Is the CCSD density matrix that of any state? Chlorous acid (HOClO) with Cl–O2 at 1.8 Å, (6e, 6o)

The model geometry is C1, with these bond lengths in Å: Cl–O1 1.72; Cl–O2 1.52; O1–H 0.97. Angles: O2–Cl–O1 114°, H–O1–Cl 104°. Dihedral: H–O1–Cl–O2 75°. From there Cl–O2 is set to 1.8 Å, the pieces moving rigidly. H is the Coulomb Hamiltonian of 6 electrons in the 6 natural orbitals of a singlet CASSCF/cc-pVDZ solution, with 14 inner orbitals kept full. This finite model is defined by its integrals in double precision, and its lower bounds say nothing about the continuum.

Orbitals (main atomic weights):
1: σ(O1–H); O1 2p 66%, H 1s 28%
2: σ(Cl–O); Cl 3p 53%, O1 2p 22%
3: σ(Cl–O); Cl 3p 36%, O1 2p 34%
4: σ*(Cl–O); O2 2p 31%, Cl 3p 30%, O1 2p 25%
5: σ*(Cl–O); Cl 3p 39%, O2 2p 36%
6: σ*(O1–H); H 1s 60%, O1 2p 21%, non-valence 11%

The determinant Φ with occupations |222000⟩ lies at −609.5600 hartree. E is H's lowest singlet eigenvalue, in millihartree (mEh) from there, and −E will be called the correlation energy. Which positivity conditions do the CCSD moments break, and does that take the CCSD energy below E?

Energy bounds are rounded outwards (lower ones down, upper ones up), and the Hartree–Fock, MP2, CCSD and CCSD(T) energies towards E. The bounds' gaps, and the percentages that follow, come from the printed numbers.

⟨H⟩ is linear in the one- and two-electron density matrices (the moments), so its minimum under conditions that every state obeys is a lower bound, here certified in interval arithmetic. The minimizing moments are called the optimum. With annihilators a, occupations n = a†a and their total N, ⟨B†B⟩ ≥ 0 for any linear combination B of monomials aa (D), a†a† (Q) or a†a (G). For aaa (T1) or a†aa (T2), the three-electron terms cancel in ⟨B†B + BB†⟩ ≥ 0. The moments are spin-invariant, and obey the sum rules ⟨X(N − 6)⟩ = ⟨XS_z⟩ = 0 for X = 1 or a†a.

Full CI (175 singlet functions) gives a state Ψ with the leading weights |222000⟩ 0.933, |211110⟩ 0.022, |220200⟩ 0.010, |202200⟩ 0.0098, |022002⟩ 0.0081, |220020⟩ 0.0069. Ψ proves E ≤ −94.094 and is numerically exact, so a lower bound's gap to that is its own slack. MP2, CCSD (iterated from the CISD amplitudes) and CCSD(T) are floating-point values for the same H, on the restricted Hartree–Fock solution that Φ relaxes to. Its HOMO–LUMO gap is 0.75 hartree. In mEh from Φ, it lies at −0.531, MP2 at −67.150, CCSD at −93.591 and CCSD(T) at −93.845.

The CCSD moments are symmetrized matrix elements between its left (Λ) and right states. They obey the sum rules and give its energy, but since the two states differ, squares need not be positive. Like the optima, they are uncertified. In this selection, n with no arrow counts both spins, and S is an orbital's spin.
rounded mean of | Ψ | CCSD | DQG+T1+T2 | DQG
n₁ | 1.976 | 1.977 | 1.976 | 1.974
n₂ | 1.950 | 1.950 | 1.950 | 1.945
n₃ | 1.937 | 1.939 | 1.937 | 1.937
n₄ | 0.069 | 0.067 | 0.069 | 0.070
n₅ | 0.044 | 0.044 | 0.044 | 0.048
n₆ | 0.023 | 0.023 | 0.024 | 0.025
a†₄↑a†₄↓a₃↓a₃↑ | −0.100 | −0.098 | −0.100 | −0.097
a†₄↑a†₄↓a₂↓a₂↑ | −0.099 | −0.098 | −0.099 | −0.116
a†₆↑a†₆↓a₁↓a₁↑ | −0.093 | −0.093 | −0.093 | −0.098
S₄·S₅ | −0.017 | −0.017 | −0.017 | −0.015
S₂·S₃ | −0.017 | −0.017 | −0.017 | −0.015

An eigenvalue is the least value of a condition's mean square over B with coefficients of norm 1. For the CCSD moments:
condition | eigenvalue | its operator B
D | −0.00010 | 0.96 a₅↓a₅↑ − 0.14 a₅↓a₄↑ + 0.14 a₅↑a₄↓ − 0.13 a₆↓a₆↑ + …
Q | −0.00009 | 0.86 a†₂↑a†₂↓ + 0.30 a†₂↑a†₃↓ − 0.30 a†₂↓a†₃↑ − 0.24 a†₁↑a†₁↓ + …
G | −0.00012 | 0.66 a†₂↑a₅↑ − 0.66 a†₂↓a₅↓ + 0.16 a†₁↑a₆↑ − 0.16 a†₁↓a₆↓ − 0.15 a†₃↑a₄↑ + …
T1 | above −10⁻⁵ | –
T2 | −0.00025 | 0.44 n₅↓a₄↑ + 0.37 n₄↓a₄↑ − 0.33 a†₃↑a₅↑a₂↑ + 0.29 n₅↑a₄↑ − 0.23 a†₂↑a₅↑a₃↑ + …

CCSD violates D, for example on orbitals 1 [σ(O1–H)], 2, 3 [σ(Cl–O)], 5 [σ*(Cl–O)] and 6 [σ*(O1–H)]. Take B₁ = a₂↑a₁↑, B₂ = a₃↑a₁↑ and B₃ = a₆↑a₅↑.
rounded mean of | Ψ | CCSD
B₁†B₁ = n₁↑n₂↑ | 0.963606 | 0.963727
B₂†B₂ = n₁↑n₃↑ | 0.957777 | 0.958265
B₃†B₃ = n₅↑n₆↑ | 0.000554 | 0.000266
B₁†B₂ = n₁↑a†₂↑a₃↑ | 0.000380 | 0.000378
B₁†B₃ = a†₁↑a†₂↑a₆↑a₅↑ | −0.012118 | −0.012100
B₂†B₃ = a†₁↑a†₃↑a₆↑a₅↑ | −0.010851 | −0.010644
For B = B₁ + B₂ + 81B₃, the last column gives ⟨B†B⟩ = 0.963727 + 0.958265 + 6561×0.000266 + 2×0.000378 − 162×0.012100 − 162×0.010644 = −0.016554, against 1.835959 in Ψ.

CCSD violates Q, for example on orbitals 1 [σ(O1–H)], 3 [σ(Cl–O)], 4, 5 [σ*(Cl–O)] and 6 [σ*(O1–H)]. Take B₁ = a†₅↑a†₆↑, B₂ = a†₄↑a†₆↑ and B₃ = a†₁↑a†₃↑.
rounded mean of | Ψ | CCSD
B₁†B₁ = (1−n₅↑)(1−n₆↑) = 1 − n₅↑ − n₆↑ + n₅↑n₆↑ | 0.966646 | 0.966597
B₂†B₂ = (1−n₄↑)(1−n₆↑) = 1 − n₄↑ − n₆↑ + n₄↑n₆↑ | 0.954862 | 0.955517
B₃†B₃ = (1−n₁↑)(1−n₃↑) = 1 − n₁↑ − n₃↑ + n₁↑n₃↑ | 0.000927 | 0.000497
B₁†B₂ = −(1 − n₆↑)a†₄↑a₅↑ | −0.000384 | −0.000434
B₁†B₃ = a₆↑a₅↑a†₁↑a†₃↑ = a†₁↑a†₃↑a₆↑a₅↑ | −0.010851 | −0.010644
B₂†B₃ = a₆↑a₄↑a†₁↑a†₃↑ = a†₁↑a†₃↑a₆↑a₄↑ | 0.019610 | 0.019194
For B = B₁ − 2B₂ + 93B₃, the last column gives ⟨B†B⟩ = 0.966597 + 4×0.955517 + 8649×0.000497 + 4×0.000434 − 186×0.010644 − 372×0.019194 = −0.030998, against 3.492047 in Ψ.

The lower bounds L are:
conditions | L | gap over −E | seconds
DQ | −309.607 | 229% | 0.06
DQG | −97.253 | 3.4% | 0.1
DQG+T1 | −95.012 | 0.98% | 0.3
DQG+T1+T2 | −94.235 | 0.15% | 1.8
Each comes with an identity ⟨H⟩ − L = a sum of squares, which holds for any moments that obey the sum rules. Split by condition, the certificates found give, in mEh:
certificate | moments | D | Q | G | T1 | T2 | rounding | ⟨H⟩ − L
DQ | Ψ | 125.142 | 90.370 | – | – | – | 0.001 | 215.513
DQ | CCSD | 126.007 | 90.008 | – | – | – | 0.001 | 216.016
DQG | Ψ | 0.377 | 0.215 | 2.566 | – | – | 0.001 | 3.159
DQG | CCSD | 0.405 | 0.221 | 3.036 | – | – | 0.000 | 3.662
DQG+T1 | Ψ | 0.042 | 0.025 | 0.761 | 0.089 | – | 0.001 | 0.918
DQG+T1 | CCSD | 0.018 | 0.019 | 1.234 | 0.149 | – | 0.001 | 1.421
DQG+T1+T2 | Ψ | 0.000 | 0.000 | 0.092 | 0.001 | 0.046 | 0.002 | 0.141
DQG+T1+T2 | CCSD | 0.005 | 0.004 | 0.257 | 0.012 | 0.367 | −0.001 | 0.644

CCSD is at least 0.503 mEh above E (about 0.53% of −E), although no state has its moments. CCSD(T) is at least 0.249 mEh above E (about 0.26% of −E). MP2 is at least 26.944 mEh above E (about 29% of −E).